The saturation field of the Hubbard model on the Lieb lattice

Spin-½ electrons move on an infinite two-dimensional lattice with sites A, B and C in each cell. Each cell's bonds, with the far end's cell offset in brackets, are A–B, A–C, B–A(1,0), C–A(0,1). Coordination numbers are 4 for A, and 2 for B and C.

  H = −Σ_bonds t T_ij + Σ_sites (U/2) q_i²,

with T_ij = Σ_σ (c†_iσ c_jσ + h.c.) and q_i = n_i − 1. Here t = 1 and U = 1. There is n = 1 electron per site. A field adds −ω times the total Sᶻ. What is the least ω = ω_c at which the state with all spins up is a ground state?

Bounds are rounded outwards (lower ones down, upper ones up), and Lanczos's values of Δ up; a tiny safety margin can shift even round values. Percentages come from the printed bounds.

A lower bound on ω_c. The polarized state cannot hop, and is an eigenstate of H with energy 0 per site. If one flipped spin changes H by Δ, a dilute gas of them wins for ω < −Δ. Apply 2 S⁻_A − S⁻_B − S⁻_C, summed over the cells R with phase exp(ik·R) at k = (0, 0). Lanczos's recursion from this state has the diagonal elements 0, 1, 1, 1, 1 and squared couplings 12, 8, 6, 38/3. Two vectors give Δ = 0.5 − √(0.25 + 12) ≤ −3.0000, and further ones −3.8112, −4.0435 and −4.2879.
A larger basis has every configuration, up to translation, that H reaches in a few steps from a flip within one site. With 131 of them, the lowest Δ is about −4.396 at k = (0, 0), −4.219 at (0, π/2), −3.903 at (0, π), −4.230 at (π/3, π/3), −3.753 at (2π/3, 2π/3), −3.672 at (π, π/2) and −3.196 at (π, π). At k = (0, 0) the proved bounds are:
steps | configurations | ω_c is at least
1 | 11 | 2.9999
2 | 27 | 3.8112
3 | 51 | 4.0663
4 | 91 | 4.2938
6 | 191 | 4.4684
9 | 399 | 4.5657
12 | 707 | 4.6044
The flip can also fall apart. A hole at k = (0, 0) changes H by at most −2.3284, and a distant down electron at k = (0, 0) by at most −2.3284, so ω_c ≥ 4.6568, which is better.

An upper bound. Spread the terms of one cell of H − ωSᶻ over equivalent places in a cluster operator h. The whole is then a positive sum of symmetric copies of h, so if all spins up is lowest in each, it is an exact ground state. The table has the least ω for which this was proved, with each type of term's total shared equally and with the shares optimized. The equivalent sites are B ~ C. Sites are named by position, so B10 is site B of cell (1,0).
row | sites | bonds | equal weights | optimized | excess over 4.6568 | seconds
(a) | A00 B00 | 1 | 5.179 | 5.179 | 11% | <0.1
(b) | A00 B00 C00 | 2 | 5.062 | 5.062 | 8.7% | <0.1
(c) | A00 B00 A10 | 2 | 4.988 | 4.988 | 7.1% | <0.1
(d) | B01 C10 A11 B11 | 3 | 4.988 | 4.988 | 7.1% | <0.1
(e) | A00 B00 C00 A01 | 3 | 5.435 | 4.937 | 6.0% | 0.2
(f) | B01 C10 A11 B11 C11 | 4 | 4.937 | 4.937 | 6.0% | 0.1
(g) | A01 B01 C10 A11 B11 C11 | 5 | 5.944 | 4.871 | 4.6% | 0.6
(h) | B00 B01 A10 B10 C10 A11 B11 | 6 | 5.196 | 4.854 | 4.2% | 2
(i) | A01 B01 A10 C10 A11 B11 C11 | 6 | 6.284 | 4.834 | 3.8% | 3

Row (a), with sites numbered from 1 as listed, has bonds 12. At ω = 5.18, take
  h = −4 T_12 + 0.5 q_1² + q_2² − 5.18 Sᶻ_1 − 10.36 Sᶻ_2.
All spins up has −7.77. With Sᶻ lower by ½, 1, 3/2, … the lowest levels exceed that by about 0.35, 0.001, 8.27, 15.54. So ω_c ≤ 5.18. The table's 5.179 has a separate certificate, not shown, with less rounded coefficients.

Row (b) has bonds 12 13. At ω = 5.07, take
  h = −4(T_12 + T_13)/2 + 0.5 q_1² + (q_2² + q_3²)/2 − 5.07 Sᶻ_1 − 10.14(Sᶻ_2 + Sᶻ_3)/2.
All spins up has −7.605. The levels exceed that by about 0.21, 0.009, 2.79, 5.08, 10.35, 15.21. So ω_c ≤ 5.07. The table's 5.062 has a separate certificate.

Row (e) has bonds 12 13 34. At ω = 4.94, take
  h = −1.487 T_12 − 1.999 T_13 − 0.514 T_34 + 0.639 q_1² − 0.139 q_4² + 0.336 q_2² + 0.664 q_3² − 4.304 Sᶻ_1 − 0.636 Sᶻ_4 − 3.672 Sᶻ_2 − 6.208 Sᶻ_3.
All spins up has −7.41. The levels exceed that by about 0.003, 0.002, 0.32, 0.78, 3.31, 5.45, 10.43, 14.82. So ω_c ≤ 4.94. The table's 4.937 has a separate certificate.

Row (g) has bonds 12 24 34 45 46. At ω = 4.88, take
  h = −0.202 T_12 − 1.121 T_24 − 2.677(T_34 + T_45 + T_46)/3 − 0.07 q_1² + 0.57 q_4² + 0.35 q_2² + 0.65(q_3² + q_5² + q_6²)/3 − 0.251 Sᶻ_1 − 4.629 Sᶻ_4 − 3.234 Sᶻ_2 − 6.526(Sᶻ_3 + Sᶻ_5 + Sᶻ_6)/3.
All spins up has −7.32. The levels exceed that by about 0.002, 0.005, 0.10, 0.29, 1.51, 2.45, 3.67, 4.61, 6.23, 7.49, 11.31, 14.64. So ω_c ≤ 4.88. The table's 4.871 has a separate certificate.

Row (i) is best, and equal weights reach only 4.937. Result: 4.6568 ≤ ω_c ≤ 4.834. So no larger complex can lie more than 0.1772 per flip below the best of the trial states. The upper bound comes from row (i), by a separate certificate that is not shown.